Making a bootstrap see the offset charge of a Cooper-pair box with Josephson energy −cos φ − 0.5 cos 2φ

An island has H = 4(n − g)² + V in units of e²/2C, with V = −cos φ − 0.5 cos 2φ and offset charge g = 0.25. The phase has period 2π, and n = −i d/dφ counts Cooper pairs, with no cut-off. Bound the ground energy E₀.

Bounds, including those on the charging energy, ε and the shift, are rounded outwards (lower ones down, upper ones up). Gaps and percentages come from the printed numbers.

The charging energy is 4n² − 2n + 0.25. With u = exp(iφ), n − g has the same commutators as n, so squares alone can't prove more than the ground energy at g = 0. But charges are integers, which makes P = n(n − 1) nonnegative.

Subtracting
  1.5n(n − 1)
leaves the charging energy 2.5n² − 0.5n + 0.25, which is at least 0.225 for all real n. Its offset can only raise the energy, so E₀ ≥ 0.225 + min ε, where ε is the local energy of any exp F under 2.5n² + V. Take
  F = 0.41 cos φ + 0.02 cos 2φ
  ∂F = −0.41 sin φ − 0.04 sin 2φ
  ε = −0.212125 − 0.016 cos φ − 0.089875 cos 2φ + 0.041 cos 3φ + 0.002 cos 4φ
A sum of squares proves ε ≥ −0.33, so E₀ ≥ −0.105. On the charge states −1, 0, 1, 2,
  H = [6.25, −0.5, −0.25, 0; −0.5, 0.25, −0.5, −0.25; −0.25, −0.5, 2.25, −0.5; 0, −0.25, −0.5, 12.25],
and the vector (0.09, 1, 0.25, 0.03) gives E₀ ≤ 0.0733.

Level L imposes ⟨O†O⟩ ≥ 0 on products of up to L of V's exponentials, or up to L − 1 and one charge, and ⟨O†PO⟩ ≥ 0 on products of up to L − 1. The duals are checked exactly. The gap is the distance to the best upper bound, relative to the shift E₀(g) − E₀(0) ≈ 0.210.

L | free moments | lower bound without P | with P | gap | seconds
1 | 8 | −0.19 | −0.05 | 0.57 | 0.02
2 | 20 | −0.140895 | 0.068930 | 3.3×10⁻⁴ | 0.04
3 | 32 | −0.14089186 | 0.06900004 | 9.5×10⁻⁸ | 0.1

A trial state with |n| ≤ 30 gives E₀ ≤ 0.06900006. At g = 0, the last bound without P and a similar trial state put E₀(0) in [−0.14089186, −0.14089185], so the shift lies in [0.20989189, 0.20989192]. At level 2 the heaviest term with P is about 1.9 O†PO, with O ≈ 1 − 0.2u − 0.1u⁻¹, rounded to tenths and without any smaller terms.

kept at level 2 (selected cases) | lower bound | part of the full gain
no P | −0.1409 | 0%
only ⟨P⟩ ≥ 0 | −0.0017 | 66.3%
everything | 0.0689 | 100%

The last optimum without P has ⟨n⟩ = g and ⟨n(n − 1)⟩ = −0.15, which no integer charge allows.

As the offset varies:

g | E₀, from level 2 and a trial state
0.1 | [−0.106189, −0.106141]
0.2 | [−0.004422, −0.004349]
0.3 | [0.15392, 0.15404]
0.4 | [0.33414, 0.33447]
0.5 | [0.43065, 0.43083]